Two proposed lower bounds for one electron and charges 3/2 and 3/2 at R = 2.8

In atomic units and in the continuum, h = −∇²/2 − 3/(2r₁) − 3/(2r₂), with the centres fixed 2.8 apart. E is its lowest level.
Test these claims.
(a) Each centre binds the electron by at most its own 1s energy, so E ≥ −9/8 − 9/8.
(b) By Teller's theorem the total energy, with the repulsion (9/4)/2.8, is at least that of the separated parts, so E ≥ −9/8 − (9/4)/2.8.

Final and intermediate bounds are rounded outwards (lower ones down, upper ones up) unless marked otherwise, with their coefficients and those of P rounded in the safe direction. The gap comes from the printed bounds.

1. A bound that holds. Put ξ = (r₁ + r₂)/2.8, η = (r₂ − r₁)/2.8, x = η² and ψ = (ξ + c)^σ·e^(−pξ)P(x), with σ = 8.4/(2p) − 1. Then hψ/ψ + 2p²/2.8² = (GP/P − f)/(2r₁r₂), where y = 1/(ξ + c),
f = σ[2pc + σ + 1 − 2(p(c² − 1) + cσ)y + (σ − 1)(c² − 1)y²] and GP = (1 − x)(p²P − 2P′ − 4xP″) + 4xP′.
By Barta's inequality, P > 0 and GP ≥ P·max f prove that h is at least −2p²/R², with R the distance between the centres. P comes from the power series, and a polynomial is nonnegative on [0, 1] if its coefficients' running sums are.
At p = 2.63, σ = 8.4/5.26 − 1 ≈ 0.59696, and c = 0.9 gives f ≤ 3.780 − 0.044y + 0.046y² ≤ 3.78 for 0 < y ≤ 1/1.9.
P = 1 + 1.56x + 0.61x² + 0.11x³ has GP − 3.78P = 0.0169 + 0.016664x + 0.023145x² + 0.74575x³ − 0.760859x⁴, with running sums 0.0169, 0.033564, 0.056709, 0.802459, 0.0416.
So E ≥ −2·2.63²/2.8² ≥ −1.7646.

2. A trial state. Take e^(−2.4ξ)Y with Y = 1 + 1.5η² + 0.7η⁴. The volume element is (ξ² − η²)dξ dη. So for charges Z₁ and Z₂ and a decay rate w in ξ, ⟨h⟩ = 2⟨w²(ξ² − 1) + (1 − η²)Y′²/Y² − R(Z₁ + Z₂)ξ − R(Z₁ − Z₂)η⟩/(R²⟨ξ² − η²⟩), with separate averages over ξ and η. The weight e^(−4.8ξ) on ξ > 1 gives ⟨ξ⟩ = 29/24 and ⟨ξ²⟩ = 433/288. Also
Y² = 1 + 3η² + 3.65η⁴ + 2.1η⁶ + 0.49η⁸ and (1 − η²)Y′² = 9η² + 7.8η⁴ − 8.96η⁶ − 7.84η⁸.
The weight Y² has mean 694/225 on |η| < 1, and gives ⟨η²⟩ = 15009/26719 and ⟨(1 − η²)Y′²/Y²⟩ = 271/347. So
⟨h⟩ ≈ 2(2.4²·0.50347 + 0.780980 − 8.4·1.20833)/(2.8²(1.50347 − 0.561735)), and ⟨h⟩ ≤ −1.7523.

3. The claims.
(a) comes to −2.25. That's true, as E ≥ −1.7646, but the argument fails. Each 1s energy uses the whole kinetic energy, and h has it only once.
(b) comes to −1.9285 (rounded up). That's true, as E ≥ −1.7646, but the argument fails. Teller's theorem is about the Thomas–Fermi functional, not the Schrödinger equation.

Result: −1.7646 ≤ E ≤ −1.7523. The gap is 0.70% of the trial state's total binding, 1.7523.